Four protons and four neutrons in the 0g9/2 shell with a Gaussian force: bounds on the lowest I = 0, T = 0 level

Four protons and four neutrons occupy one j = 9/2 orbit, a finite basis of 20 states, as in the simplest model of ⁸⁸Ru on a ⁸⁰Zr core. In MeV,
H = −2 n₀ − 0.87 n₁ − 1.09 n₂ − 1.2 n₃ − 0.3 n₄ − 1.33 n₅ + 0.16 n₆ − 1.68 n₇ + 0.68 n₈ − 4.2 n₉,
where n_J counts the pairs of angular momentum J = 0, …, 9 (isospin 1 for even J, 0 for odd). The pair energies come, scaled and rounded, from an attraction ∝ exp(−r²/μ²) in even partial waves, and a repulsion half as strong in odd ones, with μ = 1.5 in units of the oscillator length. Bound E, the lowest of the 16 levels with total spin I = 0 and isospin T = 0.

Bounds are rounded outwards (lower ones down, upper ones up), and the certificate's collected terms down. Gaps and percentages come from the printed numbers.

⟨H⟩ depends only on the mean n_J ≥ 0, so minimizing it under any conditions that every state obeys bounds E from below. There are 8·7/2 = 28 pairs, so E ≥ 28·(−4.2) = −117.6. Written as a sum over pairs, T² fixes Y = n₀ + n₂ + n₄ + n₆ + n₈ at T(T + 1)/2 + 3·8·6/8 = 18. Likewise I² fixes X = 2 n₁ + 6 n₂ + 12 n₃ + 20 n₄ + 30 n₅ + 42 n₆ + 56 n₇ + 72 n₈ + 90 n₉ at I(I + 1) + 8·6·j(j + 1) = 1188. These sum rules give −67.28, at n₀ = 14, n₈ = 4 and n₉ = 10.

The square of the rank-k multipole operator (k = 2, …, 9) can't be negative. Recoupled into pairs, it is G_k = 8 + 2 Σ R_k(J) n_J ≥ 0, with R_k(J) = −10(−1)^J{9/2 9/2 J; 9/2 9/2 k} (a 6j symbol). The isovector one (k ≥ 1) is G′_k = 24 + 2 (Σ_(J even) − 3 Σ_(J odd)) R_k(J) n_J ≥ 0. The SO(5) quasi-spin Casimir gives n₀ = [(8 − v)(18 − v)/4 + t(t + 1)]/10 at seniority v and reduced isospin t. State counting allows (v, t) = (0, 0), (4, 2), (4, 0), (6, 1) and (8, 0), with n₀ = 18/5, 2, 7/5, 4/5 and 0, so n₀ ≤ 18/5.

Of these 18 inequalities the minimum violates ten. Each step imposes the violated one that raises the bound most. Only the closest runners-up are named, and bounds come from the unrounded minima.
1. G′₁ = 24 − (198 n₀ − 570 n₁ + 174 n₂ − 450 n₃ + 118 n₄ − 234 n₅ + 30 n₆ + 78 n₇ − 90 n₈ + 486 n₉)/99 is −49.5 there. Imposing G′₁ ≥ 0 gives E ≥ −44.32, at n₀ = 39/4, n₁ = 153/44, n₈ = 33/4 and n₉ = 287/44. In its place, G₉ (which was −20) would give −50.45, G′₃ (which was −26) would give −57.85 and n₀ ≤ 18/5 would give −59.49.
2. G₃ = 8 − (6006 n₀ + 4550 n₁ + 2093 n₂ − 555 n₃ − 2429 n₄ − 2709 n₅ − 1120 n₆ + 1568 n₇ + 2940 n₈ − 1764 n₉)/3003 is −21.0 there. Imposing G₃ ≥ 0 gives E ≥ −39.00, at n₀ ≈ 6.17, n₃ = 51/13, n₆ ≈ 8.60, n₈ ≈ 3.23 and n₉ = 79/13. In its place, n₀ ≤ 18/5 would give −39.71, G₉ (which was −5.8) would give −40.05 and G₅ (which was −18) would give −40.94.
3. G₇ = 8 − (43758 n₀ − 5746 n₁ − 21216 n₂ + 11424 n₃ + 11288 n₄ − 19176 n₅ + 12597 n₆ − 4603 n₇ + 927 n₈ − 81 n₉)/21879 is −11 there. Imposing G₇ ≥ 0 gives E ≥ −37.78, at n₀ ≈ 3.40, n₂ ≈ 4.38, n₃ = 51/13, n₆ ≈ 5.60, n₈ ≈ 4.62 and n₉ = 79/13. In its place, n₀ ≤ 18/5 would give −37.87.
4. G₉ = 8 − (92378 n₀ − 75582 n₁ + 50388 n₂ − 27132 n₃ + 11628 n₄ − 3876 n₅ + 969 n₆ − 171 n₇ + 19 n₈ − n₉)/46189 is −1.4 there. Imposing G₉ ≥ 0 gives E ≥ −37.46, at n₀ ≈ 3.30, n₁ ≈ 0.849, n₂ ≈ 4.02, n₃ ≈ 2.97, n₆ ≈ 6.63, n₈ ≈ 4.05 and n₉ ≈ 6.19. In its place, G′₃ (which was −1.2) would give −37.71.
5. G′₂ = 24 + (66 n₀ − 174 n₁ + 43 n₂ − 69 n₃ + n₄ + 57 n₅ − 32 n₆ + 96 n₇ − 12 n₈ − 108 n₉)/33 is −3.0 there. Imposing G′₂ ≥ 0 gives E ≥ −37.27, at n₀ ≈ 3.30, n₁ ≈ 0.849, n₂ ≈ 3.27, n₃ ≈ 2.97, n₄ ≈ 3.61, n₆ ≈ 2.01, n₈ ≈ 5.80 and n₉ ≈ 6.19.
Now all 18 hold. For a certificate, subtract the conditions with rounded multipliers, collect terms, and give all 28 pairs the lowest coefficient:
H ≥ H − 0.365 G′₁ − 0.189 G₃ − 0.0628 G₇ − 0.419 G₉ − 0.0612 G′₂ − 3.03 (Y − 18) − 0.00847 (X − 1188)
≥ 49.0071 − 3.0808 n₀ − 3.0816 n₁ − 3.0812 n₂ − 3.0811 n₃ − 3.0812 n₄ − 2.8133 n₅ − 3.0814 n₆ − 1.9609 n₇ − 3.0816 n₈ − 3.0815 n₉
≥ 49.0071 − 28·3.0816 ≥ −37.28. The unrounded certificate, which isn't printed, proves the stronger −37.27.
Leaving out one group at a time, the linear program falls to −48.86 without the G′_k and to −39.03 without the odd-rank G_k, and can spare seniority or the even-rank G_k.

Trial states in this sector bound E from above. The one of seniority 0, with n_J ≈ 3.60, 0.55, 1.64, 1.27, 2.95, 2.00, 4.25, 2.73, 5.56, 3.45, gives E ≤ −29.15. One of greatest G₂, with n_J ≈ 2.02, 1.16, 3.52, 1.58, 4.89, 1.12, 1.57, 1.10, 6.01, 5.04, gives E ≤ −32.41. The best I = 0, T = 0 vector in 2,592 determinants (0.1 s), with n_J ≈ 2.53, 1.13, 3.23, 1.46, 4.10, 1.19, 2.36, 1.30, 5.78, 4.93, gives E ≤ −32.69. The best vector's excess of 4.59 MeV over −37.28 comes from the certificate's terms (multiplier times value in the unrounded state), led by 1.1207·1.30 for n₇ (32%), 0.365·3.64 for G′₁ (29%), 0.0612·9.69 for G′₂ (13%), 0.419·1.14 for G₉ (10%) and 0.2683·1.19 for n₅ (7%).

For O of the form a†a†a† (T1) or a†a†a (T2), the three-body terms of O†O + OO† ≥ 0 cancel, which leaves 49 matrix conditions on the n_J, of size ≤ 10. Step 5 violates 22, above all T2 at rank 13/2 and isospin 1/2. That one implies −36 n₀ − 14 n₁ + 47 n₂ − 17 n₃ − 4 n₄ + 73 n₅ − 9 n₆ + 77 n₇ + 7 n₈ − 26 n₉ ≥ 0, where step 5 has −180, and this cut alone gives −36.90. With all 49, a minimum (uncertified) has n_J ≈ 2.70, 1.09, 3.17, 1.53, 4.23, 1.19, 1.96, 1.14, 5.94, 5.05.
conditions | E ≥ | gap | time
sum rules | −67.28 | 335% | <1 ms
linear program | −37.27 | 44% | 3 ms
+ T1 | −36.41 | 36% | 30 ms
+ T2 | −33.26 | 5.5% | 80 ms
Gaps to the upper bound are shares of the 10.33 MeV of binding below −22.36, the mean energy of all T = 0 states. So −33.26 ≤ E ≤ −32.69 MeV, with the lower bound from the T2 row, whose own certificate isn't printed.

For 8 nucleons and I = 0, each isospin has its own value of Y, and so its own two lower bounds and upper bound:
T | levels | linear program | + T1, T2 | E ≤
0 | 16 | −37.27 | −33.26 | −32.69
1 | 8 | −33.81 | −30.46 | −24.85
2 | 10 | −28.17 | −24.01 | −22.47
3 | 1 | −17.78 | −13.97 | −9.00
4 | 1 | −0.01 | 0.09 | 0.10
This proves that T = 0 lies lowest, by at least 2.23 MeV.